Quantum Max Cut on a graph with 4 vertices and 4 edges, with weights

On 4 qubits, hᵢⱼ = (1 − SWAPᵢⱼ)/2 projects on a singlet. Bound the top eigenvalue λ of Σ w hᵢⱼ over the 4 edges:
w = 3 on 3–4
w = 2 on 1–2
w = 1 on 2–3, 2–4

Bounds are rounded outwards (lower ones down, upper ones up). Percentages come from the printed bounds.

Any state's score bounds λ from below. A maximum cut, {1,4} | {2,3}, misses 2–3, and scores 6/2 as a product state. Singlets on the matching 1–2, 3–4 leave 1/4 on the other edges, and score 5 + 2/4 = 5.5.

From above, a star of d edges has Σh ≤ (d+1)/2, so the positive parts of 2⟨h⟩ − 1 form a fractional matching. Its dual, yᵢ + yⱼ ≥ w with y = 3 on {4} and 2 on {2} (0 elsewhere), gives λ ≤ (7 + 5)/2 = 6.

Squares of Hermitian operators are nonnegative, and expand by h² = h and {hᵢⱼ, hᵢₖ} = (hᵢⱼ + hᵢₖ − hⱼₖ)/2.
  (3 − 2(h₂₃ + h₂₄ + h₃₄))² = 9 − 6(h₂₃ + h₂₄ + h₃₄), weight 1
The weighted sum is ≥ 0, with constant 9. Each coefficient of −h should reach 6w:
  1–2: 0, short by 12
  2–3, 2–4: 6
  3–4: 6, short by 12
Since h ≤ 1, λ ≤ (9 + 24)/6 = 5.5.

The matching state attains this, so λ = 5.5 exactly, and the stars are 9.1% off. At level k of a hierarchy, a semidefinite program finds the best sum of squares of degree-k polynomials in Paulis or swaps:
  Pauli level 1 (4 moments): λ ≤ 5.6251, 2.3% off
  swap level 1 (6 moments): λ ≤ 5.50001, <0.001% off

Total spin 2 scores 0. For each lower total spin S, the top eigenvalue, and its bound from swap level 1 with ⟨hS²⟩ = S(S+1)⟨h⟩ imposed:
  S = 1, irrep [3,1], dimension 4 − 1 = 3: 3.5; bound 3.501
  S = 0, irrep [2,2], dimension 6 − 4 = 2: 5.5; bound 5.501
Only S = 0 has a bound reaching λ.